Eight s and d bosons between the U(5) and SU(3) limits: the lowest L = 6 level

In the interacting boson model of a nucleus, eight bosons occupy one s and five d states. With n_d the number of d bosons, d̃_m = (−1)^m d_(−m) and T_k = [d† × d̃] coupled to rank k,
H = 65 n_d − Q·Q, Q = d†s + s†d̃ − (√7/2) T₂,
in units of the quadrupole strength. Bound E, the lowest energy with angular momentum L = 6.

After allowing for any numerical error, bounds are rounded outwards (lower ones down, upper ones up), and gaps come from the printed numbers. In the pair matrices, diagonal elements are rounded down, and the others away from zero.

Q is a generator of SU(3), and Q·Q = C/2 − 3L(L + 1)/8, with the Casimir C = λ² + μ² + λμ + 3λ + 3μ. So at L = 6, H = f − 0.5 C, with f = 65 n_d + 15.75, and E is at least the sum of the parts' minima. This L needs n_d ≥ 3, so f ≥ 210.75. With C ≤ 16·19 (at λ = 16, μ = 0), E ≥ 210.75 − 152 ≥ 58.75.

H is also a sum over 28 pairs, once one-body terms are shared among 7 partners. On the pair states (s², d²) of spin 0, (sd, d²) of spin 2 and d² of spin 4, the pair Hamiltonian, rounded so that its lowest eigenvalues can only fall, is [−1.4286, −4.4722; −4.4722, 14.2857], [6.1785, 3.7417; 3.7417, 18.5357] and 16.7857, with lowest eigenvalues ≥ −2.6123, 5.1338 and 16.7857. So E ≥ 28·(−2.6123) ≥ −73.15. Fixing ⟨L·L⟩ = 42 gives 25.64.

Squares of one-body operators can't be negative, so they can be subtracted from H first, as can any multiple of L·L − 42, which vanishes in this sector. The best choice, rounded, is O₁†·O₁ + 1.83 (L·L − 42), with O₁ = −0.3 d†s + 1.6 s†d̃. The pair matrices become [1.1878, −2.3256; −2.3256, 35.1221], [4.275, 3.7417; 3.7417, 28.3921] and 1.0221, with lowest eigenvalues ≥ 1.0291, 3.7078 and 1.0221. So E ≥ 28·1.0221 ≥ 28.61. Unrounded, the bound is 28.81. Reoptimized, it falls to 25.64 without the squares of rank 2, while any other one kind can be left out to these digits.

The lowest L = 6 states of the three symmetry limits, and diagonalization (52 states), give upper bounds. The relaxations' moments are uncertified.
source | bound on E | ⟨n_d⟩ | ⟨n_d²⟩ | ⟨Q·Q⟩
U(5) vibrator | ≤ 128.76 | 3.00 | 9.00 | 66.25
O(6) γ-soft rotor | ≤ 173.55 | 4.11 | 18.31 | 93.68
SU(3) rotor | ≤ 217.64 | 5.44 | 31.17 | 136.25
diagonalization | ≤ 117.09 | 3.19 | 10.44 | 90.35
with squares (30 ms) | ≥ 28.81 | 1.29 | 10.32 | 55.00
pairs and L·L (20 ms) | ≥ 25.64 | 1.44 | 11.54 | 68.09
So 58.75 ≤ E ≤ 117.09, with the lower bound from the separate Casimirs. Relative to the quadrupole energy 90.35, the gaps are 65% for the separate Casimirs, 101% for pairs with ⟨L·L⟩ fixed and 98% with squares. Those last two fix only the mean of L·L, and mixing 21/136 of the true L = 16 level into the L = 0 one meets that at the energy (21/136)·470.00 + (115/136)·(−45.32) ≈ 34.25, which no positivity condition could exclude.

Two lower bounds and the upper bound, for even L up to 8:
L | Casimirs | with squares | E ≤
0 | −152.00 | −45.38 | −45.32
2 | −84.75 | −34.99 | 5.53
4 | −14.50 | −10.52 | 59.38
6 | 58.75 | 28.81 | 117.09
8 | 135.00 | 84.52 | 179.01
E(2) − E(0) lies between 10.33 and 50.91, and the ratio [E(4) − E(0)]/[E(2) − E(0)] between 0.68 and 10.14.